Band bottom of an orthorhombic array of antidots with space group Pmmm

A particle in the infinite continuum has H = −∇²/(4π²) + V. The cell is spanned by perpendicular vectors of lengths 1, 1.25 and 1.5. With centres in fractional coordinates, V = 2.5 in balls of radius 0.13 centred at (1/4, 1/2, 0) and (3/4, 1/2, 0); V = 1 in balls of radius 0.19 centred at (0, 1/4, 1/4), (0, 1/4, 3/4), (0, 3/4, 1/4) and (0, 3/4, 3/4); and V = 0 elsewhere. Bound its least energy E₀.

Bounds are rounded outwards (lower ones down, upper ones up), and each term in a sum's upper bound is rounded up. Percentage widths come from the printed numbers.

The balls fill f = 2×(4π/3)×0.13³/1.875 ≈ 0.009816 and 4×(4π/3)×0.19³/1.875 ≈ 0.061293 of the cell. So ⟨V⟩ ≈ 0.08583, its variance is σ² ≈ 0.11528, and 0 ≤ E₀ ≤ 0.0859. Wave vectors are listed in the reciprocal basis, so exp(2πi G·r) is periodic for integers G = (h, j, l), and |G|² = h² + 0.64j² + (4/9)l². The ground state is periodic, and every wave but the constant has kinetic energy t = |G|² ≥ 4/9. Temple's bound is ⟨V⟩ − σ²/(4/9 − ⟨V⟩) ≥ −0.236, no better than min V. Capping all those t at 4/9 lowers H to 4/9 + V minus 4/9 times the projector on the constant. So E is a lower bound if 4/9 + V − E is positive, with harmonic mean at least 4/9. At E = 0.0228 that mean is 1/(0.009816/(4/9 + 2.4772) + 0.061293/(4/9 + 0.9772) + 0.928891/(4/9 − 0.0228)) ≈ 0.44454.

The Fourier coefficients are V(G) = Σ V f F S, where F = 3(sin x − x cos x)/x³ at x = 2π|G| × radius, and S is the mean of exp(−2πi G·r) over the centres. Let w sum |V(G)|² over a set of equivalent G, so that by Parseval the w total σ². Among the first shells, it vanishes for (1, 0, 1), (1, 1, 0) and (1, 1, 1). Off the constant, H ≥ t, so by the Schur complement any E below 4/9 with Σ w/(t − E) ≤ ⟨V⟩ − E is a lower bound. Try E = 0.0291, with F and w calculated from unrounded values:

G | count | t | x | F | S | w | w/(t − 0.0291) ≤
(0, 0, 1) | 2 | 4/9 | 0.54, 0.80 | 0.971, 0.938 | 1, 0 | 0.001135 | 0.00274
(0, 1, 0) | 2 | 0.64 | 0.65, 0.96 | 0.958, 0.912 | −1, 0 | 0.001105 | 0.00181
(1, 0, 0) | 2 | 1 | 0.82, 1.19 | 0.935, 0.865 | 0, 1 | 0.005616 | 0.00579
(0, 1, 1) | 4 | 244/225 | 0.85, 1.24 | 0.929, 0.854 | −1, 0 | 0.002081 | 0.00198
(0, 0, 2) | 2 | 16/9 | 1.09, 1.59 | 0.886, 0.769 | 1, −1 | 0.001286 | 0.00074

The remaining 0.10406, or 90% of σ², has t ≥ 544/225 and adds at most 0.04357. The total, 0.05663, is under ⟨V⟩ − E ≥ 0.05673, so E₀ ≥ 0.0291, which beats 0.0228.

Now keep all waves below t = Λ, and write [g] for a function's matrix in them. Schur's bound subtracts ([V²] − [V]²)/(Λ − E) from [V]. Capping the kinetic energy at Λ replaces [V] by [1/(Λ + V − E)]⁻¹ − Λ + E, since a positive g is at least [1/g]⁻¹. Either way, E is a lower bound if t plus that matrix has no eigenvalue below E.

waves | Λ | Ritz (upper) | Schur | capped | width/(⟨V⟩ − E₀) | time
1 | 4/9 | 0.086 | −0.119 | 0.022 | 305% | 6 ms
15 | 1.64 | 0.075 | 0.018 | 0.047 | 133% | 8 ms
51 | 3.56 | 0.072 | 0.052 | 0.058 | 67% | 13 ms
151 | 7.20 | 0.0657 | 0.0619 | 0.0624 | 16% | 57 ms
405 | 13.8 | 0.0651 | 0.0636 | 0.0637 | 6.7% | 0.3 s
961 | 25.3 | 0.06482 | 0.06423 | 0.06425 | 2.7% | 2.5 s

So 0.06425 ≤ E₀ ≤ 0.06482. The table's percentages take ⟨V⟩ − E₀ as 0.02101. From 151 waves on, the width falls about as Λ^−1.4. The Ritz state has kinetic energy 0.016, and 0.43% and 3.8% of its weight in the two sets of balls, which fill 0.98% and 6.1%.

Second-order perturbation theory has Σw/t ≈ 0.002554 + 0.001727 + 0.005616 + 0.001919 + 0.000723, plus at most 0.04304. Its energy, in [0.0302, 0.0733], isn't placed on either side of E₀ by these bounds.

At other strengths:

V scaled by | ⟨V⟩ | capped, one wave | E₀ from 405 waves
−1 | −0.0858 | −2.0609 | [−0.1306, −0.1244]
0.25 | 0.0215 | 0.0125 | [0.01975, 0.01989]
1 | 0.0858 | 0.0228 | [0.0637, 0.0651]
4 | 0.3433 | 0.0288 | [0.1428, 0.1508]